Pairing of 62 active spin-½ fermions in momentum shells of a periodic cube: quasi-spin bounds

Above one frozen level, the model keeps five levels at ε = 0, 1, 2, 3, 4 (in model units), with room for Ω = 6, 12, 8, 6, 24 time-reversed pairs. All 62 spin-½ fermions are paired (seniority 0). With p_j pairs in level j, and S₊ = Σ S_j₊ creating a pair in any state,
H = 2 p₂ + 4 p₃ + 6 p₄ + 8 p₅ − G S₊S₋, G = 0.4.
Bound the lowest energy E in this sector.

Bounds are rounded outwards (lower ones down, upper ones up), and the terms that go into them to the safe side. Gaps come from the printed numbers, unless stated otherwise.

The levels are quasi-spins 3, 6, 4, 3, 12, with S_j₊S_j₋ = p_j(Ω_j − p_j + 1). The Fermi sea p = (6, 12, 8, 5, 0) gives E ≤ 86 − 0.4·(6·1 + 12·1 + 8·1 + 5·2) = 71.6. The total quasi-spin is ≤ 28, so its Casimir gives S₊S₋ ≤ 31·26 = 806 and E ≥ 86 − 0.4·806 = −236.4. The state φ that attains 806 fills each level to 31/56, and has energy (31/56)·284 − 322.4 ≤ −165.1.

Schur complement. The state φ draws 31 of 56 places without replacement, so its energy variance is (31·25/55)·[1928/56 − (284/56)²] ≤ 122.73. Orthogonal to φ the quasi-spin is ≤ 27, so S₊S₋ ≤ 30·25 and H ≥ 86 − 0.4·750 = −214. With φ's energy rounded down, the lower root of (−165.19 − E)(−214 − E) = 122.73 gives E ≥ −216.4.

Pair vibrations (RPA). Close the lowest three levels, with 26 pairs and energy 56. Let b = S_j₋/√Ω_j above and S_j₊/√Ω_j below. Then b†b is at most the number of excitations and [b, b†] ≤ 1, so Bogoliubov's sum of squares for true bosons, if stable, still bounds H from below. Give the bosons the coupling 0.036, and bound the other 0.364 of G by the Casimir. The modes solve
6/z + 12/(z − 2) + 8/(z − 4) + 6/(6 − z) + 24/(8 − z) = 1/0.036.
At z = 5.22 the left side is at most 1.150 + 3.727 + 6.558 + 7.693 + 8.634 < 1/0.036, so this chemical potential is stable, and the roots below that are ≤ 0.19, 2.49 and 4.84. Their shifts from the closed levels give the zero-point energy, and the five extra pairs count at the chemical potential, so E ≥ 56 + 5·5.22 − (0.19 − 0) − (2.49 − 2) − (4.84 − 4) − 0.364·806 ≥ −212.9.

Barta. No off-diagonal element of H is positive, so E is at least the least local energy Hψ/ψ of any ψ > 0. With the amplitude Π x_j^p_j on each placement of the 31 pairs, Hψ/ψ = Σ 2ε_j p_j − G[31 + (Σ p_j/x_j)(Σ (Ω_j − p_j) x_j)]. For x = 1, 0.926, 0.86, 0.786, 0.712, the five lowest of the 5,522 fillings p and the highest are
(6, 12, 8, 5, 0): 86 − 0.4·(31 + 34.6227·17.874) ≥ −173.94
(6, 12, 8, 4, 1): 88 − 0.4·(31 + 34.755·17.948) ≥ −173.92
(6, 12, 8, 3, 2): 90 − 0.4·(31 + 34.8871·18.022) ≥ −173.90
(6, 12, 8, 0, 5): 96 − 0.4·(31 + 35.284·18.244) ≥ −173.89
(6, 12, 8, 2, 3): 92 − 0.4·(31 + 35.02·18.096) ≥ −173.89
(0, 7, 8, 6, 10): 162 − 0.4·(31 + 38.541·20.598) ≥ −167.95
So E ≥ −173.94.

Two-level pieces. Write H as a sum of four pieces, each with one step of the spectrum and a share of G, so that E is at least the sum of their minima. With q pairs above level k, a piece is tridiagonal in q, for two quasi-spins that Perron–Frobenius makes maximal.
k | piece | quasi-spins | q | lowest ≥
1 | 2 q − 0.064 S₊S₋ | 3, 25 | 25 to 31 | 2.40
2 | 2 q − 0.108 S₊S₋ | 9, 19 | 13 to 31 | −46.98
3 | 2 q − 0.112 S₊S₋ | 13, 15 | 5 to 30 | −59.29
4 | 2 q − 0.116 S₊S₋ | 16, 12 | 0 to 24 | −69.06
Piece 1 has diagonal (8.016, 9.76, 11.76, 14.016, 16.528, 19.296, 22.32) and off-diagonal −0.064·(√3900, √6480, √7728, √7656, √6300, √3720). Shifted by −2.40, its pivots are 5.62, 4.52, 3.48, 2.53, 1.71, 1.81, 12 > 0.
Summing all four, E ≥ −172.93.

The projected BCS state (S₁₊ + 0.92 S₂₊ + 0.84 S₃₊ + 0.77 S₄₊ + 0.7 S₅₊)³¹|0⟩/31! has a squared norm of about 8.69×10⁹, the t³¹ coefficient of (1 + t)⁶ (1 + 0.8464 t)¹² (1 + 0.7056 t)⁸ (1 + 0.5929 t)⁶ (1 + 0.49 t)²⁴. It has ⟨p⟩ ≈ 3.98, 7.48, 4.63, 3.21, 11.7 and, from unrounded values, Σ 2ε_j⟨p_j⟩ ≤ 146.3239 and ⟨S₊S₋⟩ ≥ 792.355, so E ≤ 146.3239 − 0.4·792.355 ≤ −170.618. Barta's least and greatest local energies Hψ/ψ for a converged ψ > 0 (5,522 components, 0.2 s) give −170.620 ≤ E ≤ −170.619, with ⟨p⟩ ≈ 3.98, 7.47, 4.63, 3.20, 11.7. That upper bound is a gain of 242.219 on the sea, of which this projected state misses 0.00041%.

The column G = 0.4 gives the gap from each lower bound above to −170.619, as a share of that gain. The other two use their own gains, and retuned, unrounded bounds.
method | G = 0.1 | G = 0.4 | G = 1.6 | time
Casimir | 192% | 27% | 6.0% | <1 ms
Schur | 178% | 19% | 0.33% | <1 ms
bosons | 102% | 17% | 4.0% | 0.1 s
Barta | 30% | 1.4% | 0.076% | 60 ms
two-level pieces | 21% | 0.95% | 0.051% | 70 ms